Bottom of the lowest band, from local energies, in a one-dimensional lattice without a centre of inversion

A particle in the infinite continuum has H = −∇² + V, where

V = −0.3 C₁ − 0.3 C₂ − 0.1 C₃
C₁ = cos x
C₂ = sin x
C₃ = cos 3x

Here x is the position times the lattice's wave number b, and energies are in units of ħ²b²/2m. Bound the least energy E₀, which is measured from V's mean.

Bounds are rounded outwards (lower ones down, upper ones up). Percentages come from the printed numbers.

Term by term V ≥ −(0.3×1 + 0.3×1 + 0.1×1) = −0.7, and subdividing the cell proves V ≥ v = −0.439. To improve on E₀ ≥ −0.439, write H = (∇ + ∇S)†·(∇ + ∇S) + ε, with S real and periodic. Here ε = V + ∇²S − |∇S|² is the local energy of exp(−S). The first term is nonnegative and annihilates exp(−S), so min ε ≤ E₀ ≤ max ε (Barta).

Build S from C₁, C₂ and C₃. Each symmetrized wave C below has −∇²C = tC, so its coefficient in ∇Cᵢ·∇Cⱼ is that in CᵢCⱼ times (tᵢ + tⱼ − t)/2.

wave | t | size at most
C₁ | 1 | 1
C₂ | 1 | 1
C₃ | 9 | 1
C₄ = cos 2x | 4 | 1
C₅ = sin 2x | 4 | 1
C₆ = cos 4x | 16 | 1
C₇ = sin 4x | 16 | 1
C₈ = cos 6x | 36 | 1

C₁² = 1/2 + (1/2) C₄, so |∇C₁|² = 1/2 − (1/2) C₄
C₁C₂ = (1/2) C₅, so ∇C₁·∇C₂ = −(1/2) C₅
C₁C₃ = (1/2) C₄ + (1/2) C₆, so ∇C₁·∇C₃ = (3/2) C₄ − (3/2) C₆
C₂² = 1/2 − (1/2) C₄, so |∇C₂|² = 1/2 + (1/2) C₄
C₂C₃ = −(1/2) C₅ + (1/2) C₇, so ∇C₂·∇C₃ = −(3/2) C₅ − (3/2) C₇
C₃² = 1/2 + (1/2) C₈, so |∇C₃|² = 9/2 − (9/2) C₈

For S = s₁C₁ + s₂C₂ + s₃C₃, ε has mean −0.5 s₁² − 0.5 s₂² − 4.5 s₃², and its terms include C₁ times −0.3 − s₁, C₂ times −0.3 − s₂ and C₃ times −0.1 − 9 s₃.

The coefficients −0.3, −0.3 and −1/90 would make ∇²S cancel V. Tuned for a term-by-term estimate, S = −0.3 C₁ − 0.3 C₂ − 0.011 C₃ gives
ε = −0.0905445 − 0.001 C₃ − 0.0099 C₄ + 0.0999 C₅ + 0.0099 C₆ + 0.0099 C₇ + 0.0005445 C₈.
The waves add up to at most 0.13115 in size, so E₀ ≥ −0.2217.

Tuned for the true minimum, S = −0.23 C₁ − 0.21 C₂ − 0.012 C₃ gives
ε = −0.049148 − 0.07 C₁ − 0.09 C₂ + 0.008 C₃ − 0.00388 C₄ + 0.05586 C₅ + 0.00828 C₆ + 0.00756 C₇ + 0.000648 C₈.
At x = π/2, ε ≈ −0.1276, and subdivision proves −0.1314 ≤ ε ≤ 0.118 everywhere.

Since min ε is concave in S, it can be maximized numerically, and then proved by subdivision. The listed waves join S in order of their terms' sizes in the last ε above. The shortfall is measured from the upper end of −0.08418 ≤ E₀ ≤ −0.08417, which Ritz's method and a Schur complement give in 53 fully symmetric functions (the ground state is positive, so it has that symmetry).

waves in S | rounded coefficients of C₁, C₂, C₃ | E₀ ≥ | relative shortfall | time
C₁, C₂ and C₃ | −0.23, −0.21, −0.012 | −0.1288 | 53% | 8 ms
+ C₅, C₆ | −0.27, −0.27, −0.010 | −0.1002 | 19% | 15 ms
+ C₄, C₇, C₈ | −0.28, −0.28, −0.009 | −0.0887 | 5.4% | 16 ms
+ 8 more from the previous row's ε | −0.28, −0.28, −0.010 | −0.0869 | 3.2% | 34 ms
+ 16 more from the previous row's ε | −0.28, −0.28, −0.010 | −0.0864 | 2.6% | 64 ms

The dual of the first row minimizes the energy over densities subject only to the uncertainty relation ⟨−∇²⟩ ≥ (1/4) ⟨C₁⟩²/⟨1/2 − (1/2) C₄⟩ and those for other mixtures of C₁, C₂ and C₃. These means are uncertified:

mean of | relaxed density | ground state
C₁ | 0.34 | 0.26
C₂ | 0.32 | 0.26
C₃ | 0.085 | 0.009
−∇² | 0.078 | 0.073

Second-order perturbation theory gives −0.3²×(1/2)/1 − 0.3²×(1/2)/1 − 0.1²×(1/2)/9 ≈ −0.09056, which is provably too low, by about 7.6% of |E₀|.